A massless particle in a potential that changes its power: local-energy bounds for a nonlocal operator

In the continuum in three dimensions (ħ = c = 1), H = |p| + V(r), where |p| = √(−∇²) and V = 4(1 + r²)^(1/4). Bound the lowest level E for ℓ = 0, ℓ = 1 and ℓ = 3. Gaps are relative to the kinetic energy.

Bounds are rounded outwards (lower ones down, upper ones up). Gaps come from the printed numbers.

Dividing out r^ℓ turns each sector into the radial problem in D = 3 + 2ℓ dimensions. The kernel of |p| is negative off the diagonal, so Barta's inequality survives: E ≥ inf L, with L = V + (|p|ψ)/ψ, for any positive ψ. Take ψ = z^h Q(z), with z = a²/(a² + r²), h = (D + 1)/2 and a polynomial Q. Since z^h is the Poisson kernel, |p| acts on it by a derivative in a, and further derivatives give |p|z^(h+j) = z^h Tⱼ(z)/a, with T₀ = 2hz − 1 and Tⱼ₊₁ = Tⱼ + [Tⱼ/2 − (1 − z)(hTⱼ + zTⱼ′)]/(h + j). For each number of terms, a is chosen anew and linear programs choose Q, which is rounded to integers, and interval arithmetic proves each infimum. The tables show L at a few radii, the Ritz upper bound from the same functions, and the gap between the two bounds.

For ℓ = 0, D = 3, and the recursion starts with T₀ = −1 + 4z, T₁ = −1/4 − 2z + 6z², T₂ = −1/8 − z/2 − 3z² + 8z³ and T₃ = −5/64 − z/4 − 3z²/4 − 4z³ + 10z⁴.
- a = 1.5 and Q = 1 give L = V + (−2 + 8z)/3 ≥ 5.933, tightest at r ≈ 0.90. This ψ has ⟨|p|⟩ = 1 and ⟨V⟩ ≈ 5.1014.
- a = 1.2 and Q = 11 − 5z give L = V + (−65 + 360z − 200z²)/(8Q) ≥ 5.955, tightest at r ≈ 1.2.
- a = 2 and Q = 1 + 78z + 66z² give L = V + (−115 − 740z + 1080z² + 2112z³)/(8Q) ≥ 6.014, tightest at r ≈ 0 and 1.2.
- a = 1.5 and Q = 1 + 119z − 118z² + 39z³ give L = V + (−1219 − 11824z + 66480z² − 70400z³ + 24960z⁴)/(96Q) ≥ 6.02, tightest at r ≈ 0.56 and 1.3.
- a = 2 and Q = 49 − 209z + 4587z² − 4194z³ + 1668z⁴ − 51z⁵ give L ≥ 6.03255, tightest at r ≈ 0.91.
terms | L(0.2) | L(0.6) | L(1.2) | L(2.5) | L(6) | lower | upper | gap | lower bound's time
1 | 5.993 | 5.952 | 5.959 | 6.603 | 9.355 | 5.933 | 6.1014 | 14% | 8 ms
2 | 5.994 | 6.016 | 5.955 | 6.506 | 9.270 | 5.955 | 6.0601 | 8.8% | 0.2 s
3 | 6.017 | 6.023 | 6.015 | 6.221 | 7.539 | 6.014 | 6.0331 | 1.6% | 0.2 s
4 | 6.028 | 6.021 | 6.021 | 6.199 | 7.537 | 6.02 | 6.0330 | 1.1% | 0.3 s
6 | 6.03277 | 6.03286 | 6.03275 | 6.03459 | 6.305 | 6.03255 | 6.032812 | 0.022% | 0.4 s
With up to eight terms Ritz reaches 6.032812, which leaves a gap of 0.022% of the kinetic energy, itself about 1.20.

For ℓ = 1, D = 5, and the recursion starts with T₀ = −1 + 6z, T₁ = −1/6 − 2z + 8z², T₂ = −1/16 − 3z/8 − 3z² + 10z³ and T₃ = −1/32 − 3z/20 − 3z²/5 − 4z³ + 12z⁴.
- a = 1.5 and Q = 1 give L = V + (−2 + 12z)/3 ≥ 6.69, tightest at r ≈ 1.6. This ψ has ⟨|p|⟩ = 5/3 and ⟨V⟩ ≈ 5.1974.
- a = 2 and Q = 1 + 6z give L = V + (−1 − 3z + 24z²)/Q ≥ 6.797, tightest at r ≈ 1.4.
- a = 2 and Q = 1 + 241z − 52z² give L = V + (−455 − 5478z + 25008z² − 6240z³)/(24Q) ≥ 6.814, tightest at r ≈ 0 and 1.4.
- a = 2 and Q = 16 − 193z + 4073z² − 6699z³ + 4676z⁴ − 1205z⁵ give L ≥ 6.84111, tightest at r ≈ 1.1 and 2.1.
- With four terms the search removed under 15% of the error, so no bound is listed.
terms | L(0.25) | L(0.8) | L(1.5) | L(3) | L(8) | lower | upper | gap | lower bound's time
1 | 7.29 | 6.97 | 6.70 | 7.25 | 10.83 | 6.69 | 6.865 | 11% | 9 ms
2 | 6.857 | 6.835 | 6.798 | 7.236 | 10.549 | 6.797 | 6.8440 | 2.9% | 0.2 s
3 | 6.820 | 6.831 | 6.816 | 7.140 | 9.435 | 6.814 | 6.8428 | 1.8% | 0.2 s
6 | 6.84295 | 6.84249 | 6.84220 | 6.8604 | 7.168 | 6.84111 | 6.84239 | 0.079% | 0.4 s
With up to eight terms Ritz reaches 6.84239, which leaves a gap of 0.079% of the kinetic energy, itself about 1.63.

For ℓ = 3, D = 9, and the recursion starts with T₀ = −1 + 10z, T₁ = −1/10 − 2z + 12z², T₂ = −1/40 − z/4 − 3z² + 14z³ and T₃ = −1/112 − z/14 − 3z²/7 − 4z³ + 16z⁴.
- a = 2 and Q = 1 give L = V + (−1 + 10z)/2 ≥ 7.978, tightest at r ≈ 2.1. This ψ has ⟨|p|⟩ = 9/4 and ⟨V⟩ ≈ 5.8311.
- a = 2 and Q = 2 − z give L = V + (−19 + 220z − 120z²)/(20Q) ≥ 8.013, tightest at r ≈ 1.9.
- a = 2.5 and Q = 1 + 634z + 193z² give L = V + (−2769 − 52250z + 281160z² + 108080z³)/(100Q) ≥ 8.036, tightest at r ≈ 0 and 2.0.
- a = 2 and Q = 1 + 781z − 1316z² + 647z³ give L = V + (−29107 − 710760z + 7303920z² − 11766720z³ + 5797120z⁴)/(1120Q) ≥ 8.052, tightest at r ≈ 2.2.
- a = 2.5 and Q = 163 − 2523z + 15790z² − 23025z³ + 14518z⁴ − 3108z⁵ give L ≥ 8.06713, tightest at r ≈ 1.5 and 2.5.
terms | L(0.4) | L(1.2) | L(2) | L(5) | L(12) | lower | upper | gap | lower bound's time
1 | 8.459 | 8.176 | 7.981 | 9.222 | 13.516 | 7.978 | 8.0811 | 4.6% | 10 ms
2 | 8.080 | 8.078 | 8.015 | 9.276 | 13.547 | 8.013 | 8.0809 | 3.0% | 0.2 s
3 | 8.060 | 8.083 | 8.037 | 8.951 | 12.275 | 8.036 | 8.0684 | 1.5% | 0.3 s
4 | 8.478 | 8.055 | 8.055 | 8.855 | 12.057 | 8.052 | 8.0682 | 0.73% | 0.3 s
6 | 8.07290 | 8.06844 | 8.06785 | 8.06790 | 13.482 | 8.06713 | 8.068010 | 0.039% | 0.5 s
With up to eight terms Ritz reaches 8.068009, which leaves a gap of 0.039% of the kinetic energy, itself about 2.23.

The step from ℓ = 0 to ℓ = 1 is between 0.8082 and 0.8099.